Is there a gap in a qutrit chain with the moves 02 ↔ 20 and 12 ↔ 21?

Each site of an infinite chain has the states |0⟩, |1⟩, |2⟩, and H = Σhᵢ, where hᵢ acts on 2 consecutive sites as P₁ + P₂ + P₃, with orthogonal projectors on
P₁: 2|02⟩ − |20⟩
P₂: 2|12⟩ − 3|21⟩
P₃: the span of |01⟩, |10⟩, |22⟩
Bound Δ, the infimum of the positive spectrum over all finite defects and domain walls between zero-energy states.

All bounds are rounded outwards (lower ones down, upper ones up). The percentage width comes from the printed bounds, as does the percentage after “at least”, which is rounded down.

The moves conserve the counts N(1) and N(2). Up to period 3, the repeating patterns on which no term acts are 0 and 1.

Upper bounds. H maps a finite defect in such patterns only to other shapes and positions of it, and any positive level among these is at least Δ (z is the Bloch phase per step, tried at ±1). A search of hundreds of defects for low levels gave these examples:
- …000 2 000… only hops, in steps of 1. On it 5H = 5 − 2z − 2z⁻¹. At z = 1 this is 1/5.
- …111 2 111… only hops, in steps of 1. On it 13H = 13 − 6z − 6z⁻¹. At z = 1 this is 1/13.

On 3 sites, h₁+h₂ splits the strings on which it acts into connected classes:
001 (and 3 more with this spectrum): 1
002 020 200: [[4,−2,0], [−2,5,−2], [0,−2,1]]/5, eigenvalues 0, 3/5, 7/5
010 (and 2 more with this spectrum): 2
012 021 201: [[85,−30,0], [−30,97,−26], [0,−26,78]]/65, characteristic polynomial (x − 2)(65x² − 130x + 61), eigenvalues (65 − 2√65)/65, (65 + 2√65)/65, 2
022 202 220: [[9,−2,0], [−2,5,−2], [0,−2,6]]/5, eigenvalues 3/5, 7/5, 2
102 120 210: [[117,−26,0], [−26,33,−30], [0,−30,110]]/65, characteristic polynomial (x − 2)(65x² − 130x + 29), eigenvalues (65 − 6√65)/65, (65 + 6√65)/65, 2
112 121 211: [[4,−6,0], [−6,13,−6], [0,−6,9]]/13, eigenvalues 0, 7/13, 19/13
122 212 221: [[17,−6,0], [−6,13,−6], [0,−6,22]]/13, eigenvalues 7/13, 19/13, 2

A short certificate, checked exactly, is M = 0.43{h₁,h₂} + 0.57{h₂,h₃} + {h₁,h₃} + ΣᵢΣ_P aᵢ(P) Pᵢ ≥ 0, where h = ΣP:
projector | a₁, a₂, a₃ | 1 − Σa
P₁ | 0.11, 0.4, 0.44 | 0.05
P₂ | 0.25, 0.45, 0.25 | 0.05
P₃ | 0.14, 0.53, 0.28 | 0.05
The anticommutators have total weight 1 at each distance up to 2, as in H², and farther terms commute and have products ≥ 0. So the translates of M add up to at most H² − 0.05H, and Δ ≥ 0.05.

Lower bounds. Let εₘ be the least nonzero level of m consecutive terms with open ends. Terms more than 1 apart commute, so their products are ≥ 0, and ‖h‖ ≤ 1. Squaring the block and adding its translates, as Knabe did, then gives Δ ≥ (mεₘ − 1)/(m − 1). Gosset and Mozgunov's weights j(m + 1 − j) on the terms give (ε₇ − 1/12) at m = 7. More flexibly, a semidefinite program makes Σᵢⱼhᵢhⱼ/(m − |i − j|) − γΣhᵢ/m + Y⊗1 − 1⊗Y ≥ 0 on the block, where Y acts on the excited states of m − 1 terms, within each class of strings that they connect. Over all translates Y cancels and only distant products are missing, so H² ≥ γH and Δ ≥ γ.
m | largest matrix | εₘ ≥ | in the class of | Knabe | Gosset–Mozgunov | unknowns in Y | γ | seconds
2 | 3 | 0.2557 | 102 | none | none | 5 | fails (≈ −0.16) | 0.03
3 | 6 | 0.2610 | 1002 | none | none | 37 | 0.0769230 | 0.08
4 | 10 | 0.2532 | 11112 | 0.00426 | 0.0633 | – | not run | 0.04
5 | 20 | 0.2005 | 111112 | 0.000625 | 0.0630 | – | not run | 0.07
6 | 35 | 0.1683 | 1111112 | 0.00196 | 0.0634 | – | not run | 0.2
7 | 70 | 0.1471 | 11111112 | 0.00495 | 0.0637 | – | not run | 0.5

What mattered at m = 3. Each version of that inequality is limited by a worst block state (uncertified), whose products at distance 0, 1, … add up to about the best γ, in units of its energy. With Y = 0 it has 49, 51, <1% of its energy on successive terms, whereas Y forces equal shares.
version | % of its energy in the leading parts of h | products by distance | γ
Y = 0 | P₃: 56, P₂: 27, P₁: 17 | 1.000, −1.114, 0.022 | none
no products beyond distance 1 | P₂: 87, P₃: 8, P₁: 5 | 1.0000, −0.9237 | 0.07627
full | P₂: 100 | 1.0000, −0.9231, ≈0 | 0.0769230

So 0.0769230 ≤ Δ ≤ 1/13, a width of under 0.001% of the upper bound. The level ε₇ exceeds Δ by at least 91%.